Two-sided bounds on the four lowest ³S levels of S¹⁴⁺

Two electrons move in continuous space around a fixed nucleus of charge 16. In atomic units,
H = p₁²/2 + p₂²/2 − 16/r₁ − 16/r₂ + 1/r₁₂.
The ³S sector has L = 0, even parity and antisymmetry in the positions of 1 and 2. Its continuum starts at E∞ = −128, the 1s energy of S¹⁵⁺. Enclose its lowest levels E₁ ≤ E₂ ≤ E₃ ≤ E₄, relative to the binding energies Bₖ = E∞ − Eₖ.

Bounds and the final ranges are rounded outwards (lower ends down, upper ends up). Gaps, shortfalls and percentages in the text come from the printed numbers, unless stated otherwise.

Dropping the repulsion. Removing the positive term 1/r₁₂ lowers every level and leaves the hydrogenic energies −128/n₁² − 128/n₂², of which those with both particles above 1s lie in the continuum. So E₁ ≥ −160.000 (1s2s), E₂ ≥ −142.223 (1s3s), E₃ ≥ −136.000 (1s4s), E₄ ≥ −133.120 (1s5s) and E₅ ≥ −131.556 (1s6s). These products are antisymmetrized. The radial functions begin 1s ∝ exp(−16r), 2s ∝ (1 − 8r) exp(−8r), 3s ∝ (1 − (32/3)r + 19.0r²) exp(−(16/3)r), 4s ∝ (1 − 12r + 32r² − (64/3)r³) exp(−4r) and 5s ∝ (1 − 12.8r + 40.96r² − 43.7r³ + 14.0r⁴) exp(−3.2r).

Bazley's projection. Part of the repulsion can be put back: summed over the lowest j of these states, Cauchy–Schwarz gives 1/r₁₂ ≥ Σ |m⟩(D⁻¹)ₘₙ⟨n| with Dₘₙ = ⟨m|r₁₂|n⟩. For 1s2s, 1s3s, 1s4s and 1s5s,
D ≈ [0.391, −0.111, −0.0464, −0.0280; −0.111, 0.851, −0.235, −0.0963; −0.0464, −0.235, 1.50, −0.399; −0.0280, −0.0963, −0.399, 2.35],
D⁻¹ ≈ [2.70, 0.407, 0.168, 0.0773; 0.407, 1.31, 0.244, 0.0998; 0.168, 0.244, 0.747, 0.139; 0.0773, 0.0998, 0.139, 0.454],
whose diagonal keeps 90%, 87%, 84% and 78% of their mean repulsions 3.01, 1.50, 0.885 and 0.581. Adding such a matrix, unrounded, to the j energies and diagonalizing gives the bounds below, for some of the j tried. States left out keep their energies, and are named in brackets where they set a bound.
j | up to | E₁ ≥ | E₂ ≥ | E₃ ≥ | E₄ ≥ | E₅ ≥
1 | 1s2s | −157.445 | −142.223 (1s3s) | −136.000 (1s4s) | −133.120 (1s5s) | −131.556 (1s6s)
2 | 1s3s | −157.354 | −140.995 | −136.000 (1s4s) | −133.120 (1s5s) | −131.556 (1s6s)
4 | 1s5s | −157.316 | −140.917 | −135.252 | −132.656 | −131.556 (1s6s)
5 | 1s6s | −157.310 | −140.908 | −135.239 | −132.632 | −131.229
6 | 1s7s | −157.306 | −140.903 | −135.232 | −132.622 | −131.212
16 | 1s17s | −157.297 | −140.892 | −135.220 | −132.609 | −131.195

Temple and Lehmann. Take the bound on E₅, rounded down, as ρ = −131.2. No level lies between E₄ and ρ, so (H − E₄)(H + 131.2) ≥ 0. Any ψ with ⟨H⟩ < −131.2 and variance σ² then gives E₄ ≥ ⟨H⟩ − σ²/(−131.2 − ⟨H⟩). Temple's bound uses the fourth Rayleigh–Ritz function, and Lehmann's the function that maximizes the right-hand side, among
ψ = P(Ω) exp(−16r₁ − 3r₂) + P(Ω − 2) exp(−18r₁ − 18r₂) − (1 ↔ 2),
where each P(n) is any polynomial of degree n in r₁, r₂, r₁₂ (absent for n < 0). For φ = exp(−16r₁ − 3r₂), with θᵢ the angle at particle i,
Hφ/φ ≈ −132.5 − 13/r₂ + 1/r₁₂,
[H, r₁₂]φ/φ ≈ −2/r₁₂ + 16 cos θ₁ + 3 cos θ₂,
so a factor 1 + 0.5r₁₂ cancels φ's pole at r₁₂ = 0. In ψ the exchange term adds a node there, which changes that factor to 1 + 0.25r₁₂. The table gives the Ritz upper bound, that function's variance, the two lower bounds, and the gap from Lehmann to Ritz.
Ω | terms | Ritz | σ² | Temple | Lehmann | gap/B₄ | seconds
1 | 4 | 32.9 | 74100 | – | – | – | 0.01
2 | 10 | −38.1 | 2590 | – | – | – | 0.03
3 | 21 | −129.5 | 1490 | – | – | – | 0.06
4 | 38 | −132.5529 | 0.164 | −132.68 | −132.5565 | 7.9e-4 | 0.1
5 | 63 | −132.55344 | 0.00429 | −132.5567 | −132.55387 | 9.4e-5 | 0.3
7 | 142 | −132.5534479 | 2.94e-5 | −132.553470 | −132.5534522 | 9.4e-7 | 2
9 | 270 | −132.553448008 | 2.35e-7 | −132.55344819 | −132.553448075 | 1.5e-8 | 6
Up to Ω = 3 the Ritz value exceeds −131.2, so no lower bound is given. At Ω = 4, by the unrounded values, Lehmann gives up about 3.8e-4 in ⟨H⟩ to cut σ² from 0.164 to 0.00527. Interval arithmetic certifies −132.553448075 ≤ E₄ ≤ −132.553448008, and the upper bound gives the scale B₄ ≈ 4.553.

A certificate of 11 terms:
ψ = (1 − 13.77r₂ − 0.08191r₁₂ + 43.77r₂² + 0.1455r₁₂² − 45.19r₂³ − 0.09618r₁₂³ + 13.85r₂⁴ + 0.02751r₂r₁₂³) exp(−16r₁ − 3r₂) + (0.8003r₂ + 2.609r₂²) exp(−18r₁ − 18r₂) − (1 ↔ 2)
has ⟨H⟩ ≈ −132.55265 and σ² ≈ 0.00968. Subtracting 0.00968/1.35265 gives E₄ ≥ −132.5599, which is 0.0014 B₄ short of the upper bound. Refitting without each term in turn, with unrounded coefficients, multiplies the shortfall by 61, 310, 3.6, 380, 2.5, 410, 1.8, 440, 1.4, 1.6, 1.2.

Where the slack in E₄ is. By quadrature, each range of the larger distance holds these shares of the Ritz function's probability and variance:
max(r₁, r₂) | probability at Ω = 5 | σ² at Ω = 4 | σ² at Ω = 5
below 0.03 | < 0.1% | 9.0% | 5.9%
0.03 to 0.3 | 1.5% | 80.4% | 80.2%
0.3 to 2 | 19.8% | 9.4% | 11.5%
2 to 6 | 78.7% | 1.2% | 2.4%
above 6 | < 0.1% | < 0.1% | < 0.1%

Level 3. The lower bound on E₄, rounded down, now serves as ρ = −132.56, with
ψ = P(Ω) exp(−16r₁ − 3.8r₂) + P(Ω − 2) exp(−18r₁ − 18r₂) − (1 ↔ 2). Its first term has Hφ/φ ≈ −135.22 − 12.2/r₂ + 1/r₁₂.
Ω | terms | Ritz | σ² | Temple | Lehmann | gap/B₃ | seconds
1 | 4 | −0.6 | 10500 | – | – | – | 0.02
2 | 10 | −125.3 | 3950 | – | – | – | 0.03
3 | 21 | −135.1366 | 0.0138 | −135.1420 | −135.1397 | 4.3e-4 | 0.08
4 | 38 | −135.13666 | 0.00470 | −135.1385 | −135.13730 | 9.0e-5 | 0.2
5 | 63 | −135.13667 | 0.00101 | −135.13707 | −135.13680 | 1.8e-5 | 0.5
7 | 142 | −135.13667537 | 1.20e-5 | −135.1366801 | −135.1366770 | 2.3e-7 | 2
Up to Ω = 2 the Ritz value exceeds −132.56, so no lower bound is given. So −135.1366770 ≤ E₃ ≤ −135.13667537, and the upper bound gives the scale B₃ ≈ 7.137.

A certificate of 10 terms:
ψ = (1 − 12.37r₂ − 0.1202r₁₂ + 32.52r₂² + 0.2121r₁₂² − 20.99r₂³ − 0.1354r₁₂³ + 0.03509r₂r₁₂³) exp(−16r₁ − 3.8r₂) + (0.161r₂ + 1.193r₂r₁₂) exp(−18r₁ − 18r₂) − (1 ↔ 2)
has ⟨H⟩ ≈ −135.13661 and σ² ≈ 0.00846. Subtracting 0.00846/2.57661 gives E₃ ≥ −135.1399, which is 4.5e-4 B₃ short of the upper bound. Refitted without each term in turn, the shortfall grows by factors of 490, 1400, 4.4, 1600, 2.8, 1700, 1.7, 1.2, 1.2, 1.7.

Lehmann's bound on E₃ at Ω = 5, with other proved values of ρ, each rounded down, and its shortfall from the upper bound −135.13667537:
level that ρ bounds, and how | ρ | E₃ ≥ | shortfall/B₃
E₄, no repulsion | −133.12 | −135.13684 | 2.3e-5
E₄, Bazley, j = 16 | −132.61 | −135.13680 | 1.7e-5
E₄, as above | −132.56 | −135.13680 | 1.7e-5
Lehmann's method can also skip a level. Bazley gives E₅ ≥ −131.2, and if (H − E)(H + 131.2) is negative on a two-dimensional space, then two levels lie in between, so E₃ > E. At Ω = 5 that gives E₃ ≥ −135.13676, and cuts the shortfall from 1.7e-5 to 1.2e-5 B₃.

Level 2. The lower bound on E₃, rounded down, now serves as ρ = −135.14, with
ψ = P(Ω) exp(−16r₁ − 6.5r₂) + P(Ω − 2) exp(−18r₁ − 18r₂) − (1 ↔ 2). Its first term has Hφ/φ ≈ −149.125 − 9.5/r₂ + 1/r₁₂.
Ω | terms | Ritz | σ² | Temple | Lehmann | gap/B₂ | seconds
1 | 4 | −115 | 9830 | – | – | – | 0.02
2 | 10 | −139.75 | 190 | −181 | −146.4 | 0.52 | 0.03
3 | 21 | −140.706 | 16.6 | −143.7 | −140.803 | 0.0076 | 0.08
4 | 38 | −140.7536 | 0.849 | −140.91 | −140.7563 | 2.1e-4 | 0.2
5 | 63 | −140.755137 | 0.0227 | −140.7592 | −140.755191 | 4.2e-6 | 0.4
7 | 142 | −140.75516772 | 1.07e-5 | −140.7551697 | −140.75516806 | 2.7e-8 | 2
Up to Ω = 1 the Ritz value exceeds −135.14, so no lower bound is given. At Ω = 2, by the unrounded values, Lehmann gives up about 0.42 in ⟨H⟩ to cut σ² from 190 to 29.6. So −140.75516806 ≤ E₂ ≤ −140.75516772, and the upper bound gives the scale B₂ ≈ 12.76.

A certificate of 9 terms:
ψ = (1 − 9.46r₂ − 0.102r₁₂ + 10r₂² + 0.297r₁r₂ − 0.457r₁r₁₂ + 0.113r₁₂² + 0.259r₁r₁₂² + 28.4r₂⁴) exp(−16r₁ − 6.5r₂) − (1 ↔ 2)
has ⟨H⟩ ≈ −140.72807 and σ² ≈ 0.19744. Subtracting 0.19744/5.58807 gives E₂ ≥ −140.7635, which is 6.5e-4 B₂ short of the upper bound. Refitted without each term in turn, the shortfall grows by factors of 170, 180, 3.5, 48, 1.4, 1.5, 1.9, 1.3, 830.

Uncertified moments of three trial functions for E₂, where a cusp is the mean logarithmic slope of ψ at contact:
function | Ritz, Ω = 2 | Lehmann, Ω = 2 | Ritz, Ω = 7
⟨r₁⟩ = ⟨r₂⟩ | 0.4021 | 0.3807 | 0.4882
⟨r₁₂⟩ | 0.7205 | 0.6788 | 0.8894
⟨1/r₁₂⟩ | 1.835 | 2.049 | 1.435
cusp in r₁ (Kato's value: −16) | −16.43 | −16.03 | −16.00

Level 1. The lower bound on E₂, rounded down, now serves as ρ = −140.8, with
ψ = P(Ω) exp(−16r₁ − 9.8r₂) + P(Ω − 2) exp(−18r₁ − 18r₂) − (1 ↔ 2). Its first term has Hφ/φ ≈ −176.02 − 6.2/r₂ + 1/r₁₂.
Ω | terms | Ritz | σ² | Temple | Lehmann | gap/B₁ | seconds
0 | 1 | −133 | 11300 | – | – | – | 0.01
1 | 4 | −156.1 | 291 | −176 | −159.5 | 0.12 | 0.02
2 | 10 | −157.005 | 16.1 | −158.00 | −157.085 | 0.0028 | 0.03
3 | 21 | −157.04031 | 0.469 | −157.070 | −157.04130 | 3.4e-5 | 0.08
5 | 63 | −157.0408690 | 1.67e-4 | −157.040880 | −157.0408713 | 7.9e-8 | 0.5
Up to Ω = 0 the Ritz value exceeds −140.8, so no lower bound is given. At Ω = 2, by the unrounded values, Lehmann gives up about 0.082 in ⟨H⟩ to cut σ² from 16.1 to 2.60. So −157.0408713 ≤ E₁ ≤ −157.0408690, and the upper bound gives the scale B₁ ≈ 29.04.

A certificate of 8 terms:
ψ = (1 − 6.08r₂ + 0.476r₁r₂ − 0.712r₂r₁₂ − 0.602r₁r₁₂ + 0.25r₁₂² − 20.2r₂³) exp(−16r₁ − 9.8r₂) + (−0.0989r₂) exp(−18r₁ − 18r₂) − (1 ↔ 2)
has ⟨H⟩ ≈ −157.02855 and σ² ≈ 0.244. Subtracting 0.244/16.22855 gives E₁ ≥ −157.0436, which is 9.4e-5 B₁ short of the upper bound. Refitted without each term in turn, the shortfall grows by factors of 38, 100, 2.5, 5.7, 2.7, 2.3, 170, 1.1.

What mattered for E₁. With the space at Ω = 3 restricted in one way at a time, the unrounded bounds lie this far from the unrounded Ritz value at Ω = 5, in units of B₁:
restriction | terms | Ritz above | Lehmann below
full space | 21 | 1.9e-5 | 1.5e-5
without exp(−18r₁ − 18r₂) | 20 | 3.7e-5 | 3.6e-5
no r₁₂ in P | 11 | 8.6e-5 | 0.0010
even powers of r₁₂ in P | 14 | 2.6e-5 | 3.2e-4
P linear in r₁₂ | 17 | 2.0e-5 | 5.5e-5
P quadratic in r₁₂ | 20 | 1.9e-5 | 1.7e-5
exact cusps for each exponential | 9 | 2.3e-4 | 9.1e-4

Larger spaces. Extra terms can go into a higher degree, or into tighter exponentials. With each ρ unchanged:
level | added to ψ | Ω | terms | Ritz | Lehmann | gap/Bₖ | seconds
E₁ | none | 11 | 459 | −157.04086913424 | −157.04086913486 | 2.1e-11 | 20
E₁ | P(Ω − 3) exp(−54r₁ − 54r₂) | 11 | 529 | −157.040869134245 | −157.040869134275 | 1.0e-12 | 30
E₁ | P(Ω − 3) exp(−54r₁ − 54r₂) + P(Ω − 4) exp(−160r₁ − 160r₂) | 12 | 745 | −157.0408691342457 | −157.0408691342502 | 1.5e-13 | 90
E₂ | none | 11 | 459 | −140.7551677289 | −140.7551677308 | 1.5e-10 | 30
E₂ | P(Ω − 3) exp(−54r₁ − 54r₂) | 11 | 529 | −140.755167728937 | −140.755167729033 | 7.5e-12 | 40
E₂ | P(Ω − 3) exp(−54r₁ − 54r₂) + P(Ω − 4) exp(−160r₁ − 160r₂) | 12 | 745 | −140.755167728937 | −140.755167728952 | 1.2e-12 | 80
E₃ | none | 11 | 459 | −135.1366753743 | −135.1366753792 | 6.9e-10 | 20
E₃ | P(Ω − 3) exp(−54r₁ − 54r₂) | 11 | 529 | −135.13667537435 | −135.13667537466 | 4.3e-11 | 20
E₃ | P(Ω − 3) exp(−54r₁ − 54r₂) + P(Ω − 4) exp(−160r₁ − 160r₂) | 12 | 745 | −135.136675374359 | −135.136675374405 | 6.4e-12 | 50
E₄ | none | 11 | 459 | −132.5534480083 | −132.5534480153 | 1.5e-9 | 10
E₄ | P(Ω − 3) exp(−54r₁ − 54r₂) | 11 | 529 | −132.55344800834 | −132.55344800882 | 1.1e-10 | 20
E₄ | P(Ω − 3) exp(−54r₁ − 54r₂) + P(Ω − 4) exp(−160r₁ − 160r₂) | 12 | 745 | −132.553448008348 | −132.553448008422 | 1.6e-11 | 40
Each level's first gap divided by its second is 21 for E₁, 20 for E₂, 16 for E₃ and 14 for E₄. The best bounds are −157.0408691342502 ≤ E₁ ≤ −157.0408691342457, −140.755167728952 ≤ E₂ ≤ −140.755167728937, −135.136675374405 ≤ E₃ ≤ −135.136675374359 and −132.553448008422 ≤ E₄ ≤ −132.553448008348.

Bazley's slack. At j = 16, with an eigenvector of about 1.00 1s2s − 0.026 1s3s − 0.0085 1s4s − 0.0043 1s5s + …, the bound E₁ ≥ −157.297 falls short of the best upper bound by 0.0088 B₁. By the unrounded bounds, adding the single state 2s3s recovers 0.0043% of the shortfall and 2p3p 1.3%. These gains needn't add, and these states together recover 1.3%.

What follows. Far out, the outer electron feels −15/r, so B = 112.5/ν² defines an effective quantum number ν. One unit of energy is about 27.211 eV, and the approximate values come from the lower ends. The last 3 columns show how far each lower bound falls short of the best upper one, divided by that level's scale.
k | Bₖ | ≈ Bₖ in eV | ν | no repulsion | Bazley | Lehmann
1 | 29.0408691342457 to 29.0408691342502 | 790 | 1.968 to 1.969 | 0.10 | 0.0088 | 1.5e-13
2 | 12.755167728937 to 12.755167728952 | 347 | 2.969 to 2.970 | 0.12 | 0.011 | 1.2e-12
3 | 7.136675374359 to 7.136675374405 | 194 | 3.970 to 3.971 | 0.12 | 0.012 | 6.4e-12
4 | 4.553448008348 to 4.553448008422 | 124 | 4.970 to 4.971 | 0.12 | 0.012 | 1.6e-11
A separate calculation by the same method puts the ¹S ground state between −246.157126474268 and −246.157126474254, so in this nonrelativistic model E₁ lies 89.116257340003 to 89.116257340023 above it, or about 2425 eV.